Hydrogen in a hard sphere with a square-planar field and a tetrahedral field

In atomic units and without spin, H = ½p² − 1/r + 0.3(x⁴ − 6x²y² + y⁴) + 0.5(x²z − y²z) in the continuum ball r < 2, with ψ = 0 at its wall. Enclose E, the lowest level with L_z ≡ 0 mod 2 and even parity in y. Levels are counted within that sector.

Bounds are rounded outwards (lower ones and floors down, upper ones up). Gaps come from the printed numbers.

Split off U = 0.3(x⁴ − 6x²y² + y⁴) + 0.5(x²z − y²z), which is at least −4.8 − 1.54 = −6.34 in the ball. The rest separates, and local energies bound its first levels:
level | orbital (m) | at least | with U = −6.34
1 | 1s | −0.126 | −6.466
2 | 2p (0) | 1.576 | −4.764
3 | 3d (0) | 3.327 | −3.013
4 | 3d (2) | 3.327 | −3.013
5 | 2s | 3.327 | −3.013
6 | 4f (0) | 5.342 | −0.998
7 | 4f (2) | 5.342 | −0.998
8 | 3p (0) | 6.269 | −0.071
9 | 5g (0) | 7.646 | 1.306
10 | 5g (2) | 7.646 | 1.306
11 | 5g (4) | 7.646 | 1.306
12 | 4d (0) | 9.314 | 2.974

Try f = (2 − r)Y(0, 0), where Y(ℓ, m) are normalized spherical harmonics with Condon–Shortley signs, taken real and going as cos mφ.
  (x⁴ − 6x²y² + y⁴)Y(0, 0) = r⁴[(8√35/105)Y(4, 4)], and ⟨r⁴⟩ = 40/21.
  (x²z − y²z)Y(0, 0) = r³[(2√105/105)Y(3, 2)], and ⟨r³⟩ = 10/7.
With ⟨½p²⟩ = 5/4 and ⟨1/r⟩ = 5/4, E ≤ 1.25 − 1.25 ≤ 0.000, and the variance is 0.8256. Temple's bound E ≥ ⟨H⟩ − variance/(ρ − ⟨H⟩) needs a floor ρ under level 2 but above ⟨H⟩, and −4.764 is too low.

To raise it, replace U by sU − 6.34(1 − s), so that every level rises with s. A floor ρ for one level then stays valid at larger s. There, each negative root of (H − ρ)v = μ(H − ρ)²v in a basis gives a floor ρ + 1/μ for one of the levels below (Lehmann). With 308 polynomials, and each s chosen beforehand from their Ritz values:
s | floor used | new floors, from level 1 | seconds, given the matrices
0.2 | 2.974 for level 12 | −5.198, −3.497, −1.750, −1.746, −1.669, 0.268, 0.328, 1.195, 2.523, 2.619, 2.634 | 0.04
0.4 | 2.523 for level 9 | −3.932, −2.232, −0.497, −0.479, −0.330, 1.531, 1.652, 2.458 | 0.04
0.5 | 2.458 for level 8 | −3.299, −1.600, 0.126, 0.153, 0.338, 2.161, 2.312 | 0.03
0.75 | 2.161 for level 6 | −1.719, −0.021, 1.673, 1.734, 2.003 | 0.03
1 | 1.673 for level 3 | −0.140, 1.556 | 0.03
With ρ = 1.556 as the floor for level 2, the single function f gives about 0.0000 − 0.8256/1.556, so E ≥ −0.54. Four orthogonal functions, each normalized, do better:
function | row of H | row of H² | coefficient
(2 − r)Y(0, 0) | 0, 0.6614, 0.1922, 0.4046 | 0.8256, 3.6035, 1.5497, 4.2461 | 50
(2 − r)(r − 1)Y(0, 0) | 0.6614, 3.5000, 0.2543, 0.6117 | 3.6035, 20.6301, 3.6212, 10.4465 | −8
r³(2 − r)Y(3, 2) | 0.1922, 0.2543, 6.6095, 0.2005 | 1.5497, 3.6212, 70.1343, 4.2523 | −1
r⁴(2 − r)Y(4, 4) | 0.4046, 0.6117, 0.2005, 9.1000 | 4.2461, 10.4465, 4.2523, 140.3462 | −1
That mixture has ⟨H⟩ ≈ −334.8335/2566 ≈ −0.13049, ⟨H²⟩ ≈ 366.0147/2566 ≈ 0.14264 and variance 0.1256, so −0.205 ≤ E ≤ −0.130.

Lehmann's lower bound is Temple's for the best mixture. Here it and Ritz's upper bound use polynomials in r, x, y and z that vanish at the wall, and Δ ≈ 1.70 is the distance to level 2.
degree | functions | Lehmann from 1.556 | Ritz | gap/Δ | seconds, given the matrices
1 | 1 | −0.54 | 0.01 | 0.32 | 0.003
2 | 3 | −0.23 | −0.12 | 0.065 | 0.003
3 | 7 | −0.186 | −0.124 | 0.036 | 0.004
4 | 13 | −0.181 | −0.128 | 0.031 | 0.004
5 | 22 | −0.160 | −0.138 | 0.013 | 0.004
7 | 50 | −0.14044 | −0.13971 | 4.3e-4 | 0.005
9 | 95 | −0.14005 | −0.13976 | 1.7e-4 | 0.009
11 | 161 | −0.1397766 | −0.1397737 | 1.7e-6 | 0.02
14 | 308 | −0.139773957 | −0.139773905 | 3.1e-8 | 0.06
The first floor, −4.764, is below E itself.

The best function has ⟨x⁴ − 6x²y² + y⁴⟩ ≈ −0.0765 (f has 0) and ⟨x²z − y²z⟩ ≈ −0.0138 (f has 0), and its largest weights are 0.9979 on Y(0, 0), 0.0014 on Y(4, 4), 5.9e-4 on Y(3, 2), 2.8e-5 on Y(2, 0) and 2.1e-6 on Y(8, 8) (uncertified).

Scaling the applied fields:
factor | steps in s | level 2's floor before | after | lower | upper
0.1 | 1 | 0.942 | 1.575 | −0.12515 | −0.12514
0.3 | 2 | −0.326 | 1.574 | −0.12633 | −0.12632
0.7 | 4 | −2.862 | 1.566 | −0.13222 | −0.13221
1 | 5 | −4.764 | 1.556 | −0.13978 | −0.13977
At factor 1.3 no bound was found.